# A lower bound from separate bonds, with squares for the couplings between them: one N–H σ bond and one N–O σ bond of methoxyamine with its C–O–N–H7 dihedral at 60°

Methoxyamine (CH₅NO, SMILES CON), turned about its O–N bond so that the dihedral C–O–N–H7 is 60° (from 123°). Bond lengths in Å: O–N 1.43; N–H8 1.02. We keep 4 electrons in 4 atom-centred combinations of RHF/cc-pVDZ orbitals, and freeze the other 22. They are 1 = sp(O→N), 2 = sp(N→O), 3 = sp(N→H8), 4 = s(H8). Only the Coulomb integrals (pp|qq) and the larger exchange integrals (pq|pq) are kept, and the mean field of the others is included in h.

H = Σ h_pq E_pq + ½ Σ (pq|rs) (E_pq E_rs − δ_qr E_ps), where E_pq = a†_p↑ a_q↑ + a†_p↓ a_q↓. It is defined by these rounded integrals, in millihartree, with h_pq = h_qp and (pq|rs) = (qp|rs) = (rs|pq). Any others are zero.
h11 = −1985, h22 = −2233, h33 = −2330, h44 = −1585, h12 = −398, h13 = −89, h14 = −42, h23 = −96, h24 = −23, h34 = −426
(11|11) = 984, (11|22) = 511, (11|33) = 393, (11|44) = 278, (22|22) = 863, (22|33) = 739, (22|44) = 403, (33|33) = 953, (33|44) = 531, (44|44) = 787
(23|23) = 72

Proved bounds are rounded outwards, the gaps between them come from the printed numbers, and a number after “at most” is rounded up. Means, estimates and other approximate numbers below are rounded one at a time, so a list of them can miss its exact total in the last digit, and one that shows as zero may just be small. The bounds and gains that are used to compare choices come from unrounded coefficients, so a proof with rounded ones can differ from them. Choices that are combined are tuned again together, so their gains do not simply add.

The aim is to bound the lowest energy E of 4 electrons from below, while solving nothing larger than two orbitals. Write E12 for E_pq with p = 1 and q = 2, n1 = E11, T12 = E12 + E21, d1 = n1 (n1 − 1)/2 for double occupation, and |X|² = X†X.

An exchange integral K = (pq|pq) contributes −½ K n_p n_q − 2K S_p·S_q + K P_pq to H, where S_p is the spin in orbital p and P_pq = (E_pq² + E_qp²)/2 moves a pair. Between fragments, count its first term as part of the Coulomb repulsion.

## Choosing the fragments

Keep together pairs of orbitals that form bonds in the Hartree–Fock state, and give each fragment the number of electrons that it has there, rounded:
A: orbitals 1 and 2, joined by h12 = −398, with two electrons
B: orbitals 3 and 4, joined by h34 = −426, with two electrons
Solving each bond in the mean field of the rest gives occupations near m = (1.1, 0.9, 1.2, 0.8). The potential that these put on each orbital from the other fragments is (694, 1166, 1065, 668.5). Measure each fragment's excess of electrons Q, and each bond's dipole D, from them:
QA = n1 + n2 − 2, QB = n3 + n4 − 2
DA = (n1 − n2)/2 − 0.1, DB = (n3 − n4)/2 − 0.2

Then, with the mean field's double counting as the constant,
H = −1812.8 + HA + HB + W − 89 T13 − 42 T14 − 96 T23 − 23 T24 − 144 S2·S3 + 72 P23
HA = −1291 n1 − 1067 n2 + 984 d1 + 863 d2 + 511 n1 n2 − 398 T12
HB = −1265 n3 − 916.5 n4 + 953 d3 + 787 d4 + 531 n3 n4 − 426 T34
W = 444.25 QA QB + 207.5 QA DB − 217.5 QB DA − 185 DA DB

## A trial state

Each bond's lowest singlet comes from a 3 × 3 matrix. With the electrons created in the order of their orbitals, up before down, the fragments' states are close to
φA = 46|20⟩ + 50|↑↓⟩ − 50|↓↑⟩ + 33|02⟩, with ⟨HA⟩ ≈ −2472.7 and ⟨DA²⟩ ≈ 0.38
φB = 50|20⟩ + 47|↑↓⟩ − 47|↓↑⟩ + 30|02⟩, with ⟨HB⟩ ≈ −2376.9 and ⟨DB²⟩ ≈ 0.39
From the unrounded means, their product Φ has an energy of about −6662.5. Mixing in a little of what the couplings do to it, in amounts that are tuned numerically with the whole of H, gives
ψ = (1 + 0.08 DA DB + 0.03 E13 + 0.02 E14 + 0.03 E23 + 0.03 E24 + 0.04 E31 + 0.06 E32 + 0.01 E41) Φ
and summing exactly over its determinants shows that E ≤ −6669.1.

## A first bound

Each T lies between −2 and 2, so the hops between fragments contribute at least −500. Each P_pq − 2 S_p·S_q is at least −1, as its two parts act on different occupations, so the exchange contributes at least −72. W has only cross terms, and since 2xy ≥ −x² − y², it becomes a sum of squares once enough of each Q² and D² is added. What is added is subtracted from that fragment's Hamiltonian. The amounts are tuned numerically. A Q² costs nothing so long as the fragment still prefers its own number of electrons, but a D² costs its mean value, so the tuning keeps those small.

Completing squares exactly, with the last Q eliminated, confirms that
W + 504 QA² + 520 QB² + 135 DA² + 129 DB² ≥ 0.
Subtract from each fragment's Hamiltonian all the terms that were added for it to complete squares, and also μQ, with μ = −165, which changes nothing as the Q add up to zero. Its lowest levels with each number of electrons, rounded down, are then these.

| fragment | 0 | 1 | 2 | 3 | 4 |
| --- | --- | --- | --- | --- | --- |
| A | −2347.4 | −2293.2 | −2525.8 | −2365.5 | −2512.4 |
| B | −2415.2 | −2264.3 | −2429.9 | −2163.7 | −2254.2 |

Adding the lowest of each gives E ≥ −1812.8 − 500 − 72 − 2525.8 − 2429.9 = −7340.5.

The lower bound is at most 671.4 below the upper bound. Evaluating each nonnegative part in ψ shows where that slack lies.

| part | slack |
| --- | --- |
| the bound on the hops | 492.5 |
| the bound on the exchange | 72.1 |
| the quadratic form | 98.7 |
| fragment A, above its lowest level | 4.0 |
| fragment B, above its lowest level | 4.1 |

## What to improve

The couplings lower the energy from Φ to ψ by only about 6.6, as they act at second order, while this bound pays for them at first order. The cure is to use squares whose large part gives zero on Φ.

For the hops, it may help to use each bond's bonding and antibonding orbitals, which are nearly full and nearly empty unless the bond is stretched. Name them after the bond, with a star for antibonding. Before normalizing, simple ones are
A = (1, 1) and A* = (1, −1) on orbitals 1 and 2, with ⟨nA*⟩ ≈ 0.04 in φA
B = (4, 3) and B* = (3, −4) on orbitals 3 and 4, with ⟨nB*⟩ ≈ 0.02 in φB
Between the normalized orbitals, the hops are
−(935/√50) T(A, B) − (295/√50) T(A, B*) − (29/√50) T(A*, B) + (97/√50) T(A*, B*)

With the best coefficients, better squares would gain this much (computed, not proved).

| better squares for | gain |
| --- | --- |
| the hops as they stand | 209.1 |
| the hops in terms of bonding and antibonding orbitals | 472.4 |
| the exchange | 55.4 |
| the dipoles | 99.0 |

Combined with the exchange and the dipoles, the two ways of treating the hops would gain about 415.3 and 637.6 in all, when tuned together. Treat the hops in terms of bonding and antibonding orbitals, the exchange and the dipoles.

Besides rounding, two things can make a proof fall short: its tuning leaves safety margins, and it doesn't split a coupling between two fragments if either unrounded part would be under a fifth of it.

## Squares for the hops that Pauli's principle blocks

A hop τ T between two nearly full orbitals p and q can hardly act. Summing over spin, |α a_p† − τ a_q†|²/α = τ T_pq + α (2 − n_p) + (τ²/α)(2 − n_q), in which both new terms nearly vanish on Φ. Between two nearly empty orbitals, use |α a_p + τ a_q|²/α in the same way. With α tuned, and rounding up,
−(935/√50) T(A, B) + 111.4(2 − nA) + 157(2 − nB) ≥ 0
(97/√50) T(A*, B*) + 11.8 nA* + 16 nB* ≥ 0

## Squares for the charge transfer

Let [Q > 0] and [Q < 0] project on too many and too few electrons in the fragment of orbital p. Removing an electron from p either starts from Q > 0 or ends at Q < 0, so, summing over spin,
|α a_p [Q > 0] + τ a_q|²/α + |α′ a_p† [Q < 0] − τ a_q†|²/α′ = τ T_pq + α n_p [Q > 0] + (τ²/α) n_q + α′ (2 − n_p) [Q < 0] + (τ²/α′)(2 − n_q).
The terms with α and α′ act only on ionized fragments, whose levels have room to come down. A hop's coefficient can be split into a part τ for each of its ends, to use the room in both fragments. With tuned values, and rounding up,
−(131/√50) T(A, B*) + 35 nA [QA > 0] + 9.9 nB* + 221(2 − nA) [QA < 0] + 1.6(2 − nB*) ≥ 0
−(164/√50) T(A, B*) + 264 nB* [QB > 0] + 2.1 nA + 75(2 − nB*) [QB < 0] + 7.2(2 − nA) ≥ 0
−(29/√50) T(A*, B) + 60 nA* [QA > 0] + 0.3 nB + 10(2 − nA*) [QA < 0] + 1.7(2 − nB) ≥ 0

## Squares for the exchange

The spin S_p of one orbital in a bond turns the bond's singlet into its triplet. So does the anti-Hermitian spin current S_pq − S_qp, where S_pq = ½ a_p† σ a_q with σ the Pauli matrices. A combination Y of the two annihilates the singlet if, apart from its sign, the current's coefficient is the covalent amplitude divided by the sum of the ionic ones. Rounding that gives
Y2 = S2 + 0.63(S12 − S21)
Y3 = S3 − 0.59(S34 − S43)

For a spin S_r in another fragment, summing over components, |α Y_p + ½ τ S_r|²/α = τ S_p·S_r + α |Y_p|² + (τ²/4α) S_r², and α can grow until an excited level of p's fragment comes down to its ground state. With tuned values, and rounding up,
−85 S2·S3 + 232|Y2|² + 7.8 S3² ≥ 0
−59 S2·S3 + 170|Y3|² + 5.2 S2² ≥ 0

Removing a pair from orbital p, with b_p = a_p↓ a_p↑, either starts from Q > 0 in its fragment or ends at Q < −1. With brackets for the projectors on these, and e_p = 1 − n_p + d_p for an empty orbital, the squares |α b_p [Q > 0] + τ b_q|²/α + |α′ b_p† [Q < −1] + τ b_q†|²/α′ give, after rounding up,
25 P23 + 198 d2 [QA > 0] + 3.2 d3 + 171 e2 [QA < −1] + 3.7 e3 ≥ 0
47 P23 + 210 d3 [QB > 0] + 10.6 d2 + 405 e3 [QB < −1] + 5.5 e2 ≥ 0

## Squares for the dispersion

Give half of each product of two dipoles to each of its bonds. The terms of W with a dipole are then Σ D V, where the fields are
VA = −217.5 QB − 92.5 DB
VB = 207.5 QA − 92.5 DA
D doesn't vanish on a bond's state φ, but the anti-Hermitian current E_pq − E_qp excites φ in nearly the same way. So R = D + y (E_pq − E_qp) nearly annihilates it, when y minimizes the length of Rφ:
RA = DA − 0.39(E12 − E21), with ⟨|RA|²⟩ ≈ 0.002 in φA
RB = DB − 0.41(E34 − E43), with ⟨|RB|²⟩ ≈ 0.001 in φB
The current drops out of the cross term of the square w |R + V/2w|² = w |R|² + D V + V²/4w, because it commutes with V. That replaces D V by −V²/4w, a polarization energy, and subtracts w |R|² from the bond's Hamiltonian. So w can grow until that brings one of the bond's other levels down to φ. Tuning all the coefficients together gives w = 319 for A and w = 325 for B. What is left of W is its terms with two Q, which we call W′.

## The improved bound

Completing squares exactly, with the last Q eliminated, confirms that
W′ − VA²/1276 − VB²/1300 + 330 QA² + 302 QB² + 11 DA² + 11 DB² ≥ 0.
Subtract from each fragment's Hamiltonian all the terms that were added for it to complete squares, and also μQ, with μ = −139, which changes nothing as the Q add up to zero. Its lowest levels with each number of electrons, rounded down, are then these.

| fragment | 0 | 1 | 2 | 3 | 4 |
| --- | --- | --- | --- | --- | --- |
| A | −2477.0 | −2483.7 | −2494.0 | −2489.2 | −2296.7 |
| B | −2378.8 | −2391.1 | −2396.0 | −2391.9 | −2236.1 |

Adding the lowest of each gives E ≥ −1812.8 − 2494 − 2396 = −6702.8.

The lower bound is at most 33.7 below the upper bound. Evaluating each nonnegative part in ψ shows where that slack lies.

| part | slack |
| --- | --- |
| the squares for T(A, B) | 6.1 |
| the squares for T(A, B*) | 3.1 |
| the squares for T(A*, B) | 0.8 |
| the squares for T(A*, B*) | 1.0 |
| the squares for S2·S3 | 5.9 |
| the squares for P23 | 4.8 |
| the square with RA | 1.6 |
| the square with RB | 1.4 |
| the quadratic form | 3.7 |
| fragment A, above its lowest level | 2.9 |
| fragment B, above its lowest level | 2.5 |
| rounding of the total and of the rows above | −0.1 |

## Result

So −6702.8 ≤ E ≤ −6669.1 is proved for this Hamiltonian. The window is 33.7 millihartree wide. Diagonalizing in floating point gives E ≈ −6670.5, which isn't part of the proof.